Exactly solvable pieces for the SU(4) Heisenberg model on the triangle-decorated tungsten carbide net, J = (1, 1)

SU(4) spins, each with four colours, sit on the infinite tungsten carbide net with an extra site joined to both ends of every bond. Its 3D cell has eight sites (A1, A2, B1 to B6), and A2(−1,0,0) is A2 shifted by (−1,0,0) cells. Each cell's 18 bonds form two symmetry classes:
class 1, J₁ = 1: A1–A2, A1–A2(−1,0,0), A1–A2(0,1,0), A1–A2(0,0,1), A1–A2(−1,0,1), A1–A2(0,1,1) (original bonds, making a connected net)
class 2, J₂ = 1: A1–B1, A1–B2, A1–B3, A1–B4, A1–B5(0,1,1), A1–B6(−1,0,0), A2–B1, A2–B2(0,0,−1), A2–B3(1,0,−1), A2–B4(0,−1,0), A2–B5, A2–B6 (making a connected net)
H = Σ J Pᵢⱼ counts each bond once, and Pᵢⱼ swaps two sites' colours. Bound the ground-state energy per site, e.

Decimal bounds are rounded outwards (lower ones down, upper ones up). Gaps and percentages come from the printed numbers.

Let pₖ be the mean of ⟨P⟩ over class k. The classes have 3/4 and 3/2 bonds per site, so e = (3/4)p₁ + (3/2)p₂. An operator inequality on a small piece, averaged over its symmetry copies, constrains p₁ and p₂ in any state. Minimizing e under such constraints gives a lower bound. A piece's sites are numbered as listed. The sum C of all swaps within a set equals Σ (column − row) over the boxes of its Young diagram, which has at most four rows, and subsets' diagrams combine by the Littlewood–Richardson rule. Diagrams are given by row lengths, in the order of the C terms.

Single bonds allow −1 ≤ p₁, p₂ ≤ 1, so e ≥ −9/4, with the optimum p = (−1, −1).

Stars.
(a) On the six-arm star {A1, B1, B2, B3, B4, B6(−1,0,0), B5(0,1,1)}, P₁₂+P₁₃+P₁₄+P₁₅+P₁₆+P₁₇ = C(1…7) − C(2…7) has minimum −3, at [2³,1] [2³] (C = −6, −3), [3,2,1,1] [3,2,1] (C = −3, 0) and [4,1³] [4,1,1] (C = 0, 3), and next −2. Its six bonds of class 2 give 6p₂ ≥ −3, which the last optimum's −6 violates.
(b) On the twelve-arm star {A1, A2, B1, B2, B3, B4, A2(−1,0,0), A2(0,1,0), A2(0,0,1), B6(−1,0,0), A2(−1,0,1), A2(0,1,1), B5(0,1,1)}, P₁₂+P₁₃+P₁₄+P₁₅+P₁₆+P₁₇+P₁₈+P₁₉+P₁,₁₀+P₁,₁₁+P₁,₁₂+P₁,₁₃ = C(1…13) − C(2…13) has minimum −3, at [4³,1] [4³] (C = 3, 6), [5,4,3,1] [5,4,3] (C = 6, 9), [5,5,2,1] [5,5,2] (C = 9, 12) and others, and next −2. Its six class-1 and six class-2 bonds give 6p₁ + 6p₂ ≥ −3, which the last optimum's −12 violates.
By (a) and (b), e = (1/8)(6p₂) + (1/8)(6p₁ + 6p₂) ≥ −3/8 − 3/8 = −3/4, now at p = (0, −1/2).

Simplices gain nothing, as p = (0, −1/2) still satisfies the one inequality kept for these pieces: p₁ + 2p₂ ≥ −3, from equal weights on the triangle {A1, A2, B1}.

Complete multipartite pieces.
(c) On the complete bipartite graph of 2 + 3 sites {A1, A1(0,0,1), A2(0,0,1), A2(−1,0,1), A2(0,1,1)}, P₁₃+P₁₄+P₁₅+P₂₃+P₂₄+P₂₅ = C(1…5) − C(3…5) − C(1,2) has minimum −4, at [2,1³] [2,1] [1,1] (C = −5, 0, −1), and next −3, for example at [2,1³] [1³] [2] (C = −5, −3, 1). Its six bonds of class 1 give 6p₁ ≥ −4, which the last optimum's 0 satisfies.
They gain nothing, as p = (0, −1/2) still satisfies the one inequality kept for these pieces.

Pieces with weighted inner bonds gain nothing, as p = (0, −1/2) still satisfies all 11 inequalities kept for these pieces, which aren't listed here.

Trial states give upper bounds.
A group of n sites, antisymmetrized in n colours, has P = −1 inside. Between groups of n and m sites with s colours in common, ⟨P⟩ = s/(nm).
Colour {A1, B3, B4, B6(−1,0,0)} with 1,2,3,4, {A2, B5, B4(0,−1,0), A1(0,−1,−1)} with 1,2,3,4, {B1} with 1, {B2} with 1, {A2(0,1,0), B1(0,1,0), B5(0,1,0), B3(1,1,−1)} with 1,2,3,4, {B2(0,1,0)} with 1 and {B6(0,1,0)} with 1, and repeat by (1,2,0), (1,0,0) and (0,0,1). Then p₁ = (−1 + 11 × 1/4)/12 = 7/48 and p₂ = (9 × (−1) + 15 × 1/4)/24 = −7/32, so e ≤ −7/32 = −0.21875.
Random colours have e = 9/16, and the trial state gains 25/32 on that.

Each row keeps the pieces above it, except in the last column. Gaps run from the exact fractions above to the −7/32 of the trial state, relative to that gain.
pieces added | inequalities kept for these pieces (the strongest for each left side) | e ≥ | gap | e ≥ from these and single bonds
single bonds | 4 | −2.2500 | 260% | −2.2500
stars | 7 | −0.7500 | 68% | −0.7500
simplices | 1 | −0.7500 | 68% | −2.2500
complete multipartite pieces | 1 | −0.7500 | 68% | −2.0000
pieces with weighted inner bonds | 11 | −0.7500 | 68% | −2.2500
The last column also rests on:
  for complete multipartite pieces, e = (3/2)p₂ + (1/8)(6p₁) ≥ −3/2 − 1/2 = −2
Of the inequalities kept in all rows together, 16 aren't printed above, as no bound in the table needs them.

So −0.7500 ≤ e ≤ −0.2187. The trial state leaves slack 27/16 in (a) and 41/16 in (b). Multiplied by 1/8 and 1/8, that is 40% and 60% of the gap of 17/32. With e ≤ −7/32, single bonds and the lettered inequalities force −0.667 ≤ p₁ ≤ 0.709; −0.500 ≤ p₂ ≤ 0.188.

Varying J₂ alone also uses:
  6p₁ ≥ −3, from equal weights on the six-arm star {A1, A2, A2(−1,0,0), A2(0,1,0), A2(0,0,1), A2(−1,0,1), A2(0,1,1)}
The bound is then a broken line:
J₂ | optimal p | e ≥
0 to 1/2 | (−1/2, 0) | −3/8
1/2 to 2 | (0, −1/2) | −(3/4)J₂